Casimir bounds for Fe₇ as a 7-site fragment of the face-centred cubic lattice

All 7 sites are Fe³⁺ (s = 5/2). H = Σ J Sᵢ·Sⱼ over 12 bonds (model values, cm⁻¹):
J = 50 on 1–2, 1–4, 2–3, 2–4, 2–5, 3–6, 4–5, 4–7, 6–7
J = 30 on 1–5, 2–6, 4–6
Bound E₀, the lowest of its 279,936 energies, by splitting H into solvable pieces.

Bounds are rounded outwards (lower ones down, upper ones up). Gaps, the slack and its shares come from the printed numbers.

If H is a sum of pieces, E₀ is at least the sum of their lowest eigenvalues. S(A) sums the spins on the sites A, so S(A)² = Σ s(s+1) + 2Σ Sᵢ·Sⱼ. Two such spins of sizes a and b, coupled to c (written a ⊗ b → c), have S(A)·S(B) = [c(c+1) − a(a+1) − b(b+1)]/2. Images are under the 4 symmetries generated by (2 4)(3 7) and (1 5).

Minimizing each bond, E₀ ≥ −9×50×(5/2)×(5/2 + 1) − 3×30×(5/2)×(5/2 + 1) = −4725. That would need S₂·S(1,3,4,5,6) = −5×8.75 = −43.75, below its minimum −33.75.

A star is a site with some of its neighbours. A linear program shares the couplings among stars:
  25 S₂·S(1,3,4,5,6) ≥ −25×(5/2)×(25/2 + 1) = −843.75; likewise S₄·S(1,2,5,6,7)
  5 S₂·S(1,3,5,6) ≥ −5×(5/2)×(10 + 1) = −137.5; likewise S₄·S(1,5,6,7)
  15 S₁·S(2,4,5) ≥ −15×(5/2)×(15/2 + 1) = −318.75; likewise S₅·S(1,2,4)
  5 S₂·S(1,3,5) ≥ −5×(5/2)×(15/2 + 1) = −106.25; likewise S₄·S(1,5,7)
  15 S₃·S(2,6) ≥ −15×(5/2)×(5 + 1) = −225; likewise S₇·S(4,6)
  35 S₆·S(3,7) ≥ −35×(5/2)×(5 + 1) = −525
Pairs in several pieces get their full J: 25 + 15 + 2×5 = 50 on 1–2, 2–3; 2×15 = 30 on 1–5; 2×25 = 50 on 2–4; 25 + 5 = 30 on 2–6; 35 + 15 = 50 on 3–6 (and pairs equivalent by symmetry). So E₀ ≥ −2×843.75 − 2×137.5 − 2×318.75 − 2×106.25 − 2×225 − 525 = −3787.5. No weights do better: ⟨Sᵢ·Sⱼ⟩ = −6.875 on 1–2, 1–4, 2–5, 4–5; −7.5 on 1–5, 2–3, 3–6, 4–7, 6–7; −6.25 on 2–4, 2–6, 4–6 obeys all such inequalities at this energy. But it makes S(1,2,4,5)² = 35 + 2×(−4×6.875 − 7.5 − 6.25) = −47.5, below its minimum 0.

Adding triangles and tetrahedra:
  25 S(1,2,4,5)² ≥ 0
  15 S(2,3,6)² ≥ 15×(1/2)×(3/2) = 11.25; likewise S(4,6,7)²
  20 S₃·S(2,6) ≥ −20×(5/2)×(5 + 1) = −300; likewise S₇·S(4,6)
  −20 S₁·S₅ ≥ −20×(5/2)×(5/2) = −125
Pairs in several pieces get their full J: 50 − 20 = 30 on 1–5; 30 + 20 = 50 on 2–3, 3–6 (and pairs equivalent by symmetry). Subtract the squares' s(s+1) terms, 190×8.75 = 1662.5. So E₀ ≥ 2×11.25 − 2×300 − 125 − 1662.5 = −2365. Bicliques such as S(2,4)·S(1,5,6) gain nothing.

S(A)², S(B)² and S(A)·S(B) commute, so mixed pieces are solvable too, bonded or not:
  9.8 S(2,4)·S(1,3,5,6,7) + 8.3 S(2,4)² + 2.7 S(1,3,5,6,7)² is least at 5 ⊗ 17/2 → 7/2: 9.8×(−47.5) + 8.3×30 + 2.7×80.75 = 1.525
  16.6 S(2,4,6)·S(1,3,5,7) + 13.8 S(2,4,6)² + 4.7 S(1,3,5,7)² is least at 13/2 ⊗ 10 → 7/2: 16.6×(−71.5) + 13.8×48.75 + 4.7×110 = 2.85
  −13.8 S(1,5)·S(3,6,7) − 0.5 S(1,5)² + 13.4 S(3,6,7)² is least at 5 ⊗ 5/2 → 15/2: −13.8×12.5 − 0.5×30 + 13.4×8.75 = −70.25
  −0.8 S(3,6)·S(1,4,5) + 0.6 S(3,6)² + 0.2 S(1,4,5)² is least at 0 ⊗ 1/2 → 1/2: −0.8×0 + 0.6×0 + 0.2×0.75 = 0.15 [2 images]
  −6.6 S₆·S(1,2,4,5) + 7.7 S(1,2,4,5)² is least at 5/2 ⊗ 1 → 7/2: −6.6×2.5 + 7.7×2 = −1.1
  −9.6 S(2,3)·S(4,7) + 4 S(2,3)² + 4 S(4,7)² is least at 5 ⊗ 5 → 10: −9.6×25 + 4×30 + 4×30 = 0
  −8 S₃·S(1,4,7) + 3.9 S(1,4,7)² is least at 5/2 ⊗ 5/2 → 5: −8×6.25 + 3.9×8.75 = −15.875 [4 images]
Pairs in several pieces get their full J: 16.6 + 15.4 + 9.8 + 7.8 + 0.4 = 50 on 1–2; 9.4 + 7.8 + 5.4 − 0.8 − 8 − 13.8 = 0 on 1–3; 15.4 + 9.4 + 5.4 + 2×0.4 − 1 = 30 on 1–5; 16.6 + 5.4 − 2×0.8 − 6.6 − 13.8 = 0 on 1–6; 16.6 + 9.8 + 8 + 2×7.8 = 50 on 2–3; 27.6 + 16.6 + 15.4 − 9.6 = 50 on 2–4; 27.6 + 9.8 − 0.8 − 6.6 = 30 on 2–6; 16.6 + 9.8 − 0.8 − 2×8 − 9.6 = 0 on 2–7; 26.8 + 16.6 + 5.4 + 1.2 = 50 on 3–6; 26.8 + 9.4 + 5.4 − 4×8 − 9.6 = 0 on 3–7 (and pairs equivalent by symmetry). Subtract the squares' s(s+1) terms, 226.7×8.75 = 1983.625. So E₀ ≥ 1.525 + 2.85 − 70.25 + 2×0.15 − 1.1 − 4×15.875 − 1983.625 = −2113.8.

Any state's mean energy bounds E₀ from above. A collinear state with 2, 4, 6 down frustrates 1–5, 2–4, 2–6, 4–6 and gives −8×312.5 + 3×187.5 + 312.5 = −1625. In a coupled state Sᵢ acts as gᵢS(A) (projection theorem), with g = 1 at first. Joining A to B adds the energy K times the product S(A)·S(B), where K = Σ J gᵢgⱼ over the bonds between them:
  Align S(1,5) to 5: g = 1/2, inner bonds 30×6.25 = 187.5.
  Align S(2,4) to 5: g = 1/2, inner bonds 50×6.25 = 312.5.
  Align S(3,7) to 5: g = 1/2.
  S(3,7) with S₆, 5 ⊗ 5/2 → 5/2: product (8.75 − 30 − 8.75)/2 = −15, K = 2×50×(1/2) = 50, energy −750; g scales by (30 − 15)/8.75 = 12/7 and −5/7.
  S(1,5) with S(3,6,7), 5 ⊗ 5/2 → 15/2: product (63.75 − 30 − 8.75)/2 = 12.5, K = 0, energy 0; g scales by (30 + 12.5)/63.75 = 2/3 and 1/3.
  S(1,3,5,6,7) with S(2,4), 15/2 ⊗ 5 → 5/2: product (8.75 − 63.75 − 30)/2 = −42.5, K = 4×50×(1/3)×(1/2) + 2×50×(2/7)×(1/2) + 2×30×(−5/21)×(1/2) = 850/21, energy −36125/21.
So E₀ ≤ 187.5 + 312.5 − 750 − 36125/21 = −41375/21, with S = 5/2.

method | certified E₀ | relative gap to −2031.9
12 bonds | ≥ −4725.0 | 133%
+ 73 stars | ≥ −3787.5 | 86%
+ 8 triangles and tetrahedra | ≥ −2365.0 | 16%
+ 8 bicliques | ≥ −2365.0 | 16%
11 pieces as above | ≥ −2113.8 | 4.0%
best mixed pieces found (<0.1 s) | ≥ −2112.0 | 3.9%
SDP, ⟨O†O⟩ ≥ 0 for O linear in the spins (10 moments, <0.1 s) | ≥ −2304.2 | 13%
SDP, O quadratic (95 moments, <0.1 s) | ≥ −2048.1 | 0.80%
collinear | ≤ −1625.0 | 20%
coupled | ≤ −1970.2 | 3.0%
matrix-product state (32 multiplets kept, S = 5/2, 2 s) | ≤ −2031.9 | 0

Uncertified ⟨Sᵢ·Sⱼ⟩, averaged over images, in the matrix-product state (coupled state in brackets): −6.96 (−7.08) on 1–2, 6.25 (6.25) on 1–5, −6.22 (−6.07) on 2–3, 5.33 (6.25) on 2–4, 4.20 (5.06) on 2–6, −7.25 (−7.50) on 3–6. The last split's slack, −2031.9 + 2113.8 = 81.9, divides among its pieces by how far their means in that state (from unrounded correlations) exceed their minima:
piece | mean | minimum | share with images
16.6 S(2,4,6)·S(1,3,5,7) + 13.8 S(2,4,6)² + 4.7 S(1,3,5,7)² | 21.5 | 2.85 | 23%
−8 S₃·S(1,4,7) + 3.9 S(1,4,7)² | −11.6 | −15.875 | 21%
−6.6 S₆·S(1,2,4,5) + 7.7 S(1,2,4,5)² | 15 | −1.1 | 20%
−9.6 S(2,3)·S(4,7) + 4 S(2,3)² + 4 S(4,7)² | 16 | 0 | 20%
−13.8 S(1,5)·S(3,6,7) − 0.5 S(1,5)² + 13.4 S(3,6,7)² | −64.8 | −70.25 | 7%
−0.8 S(3,6)·S(1,4,5) + 0.6 S(3,6)² + 0.2 S(1,4,5)² | 2.4 | 0.15 | 5%
9.8 S(2,4)·S(1,3,5,6,7) + 8.3 S(2,4)² + 2.7 S(1,3,5,6,7)² | 5.5 | 1.525 | 5%
Rounding makes the shares total 101%.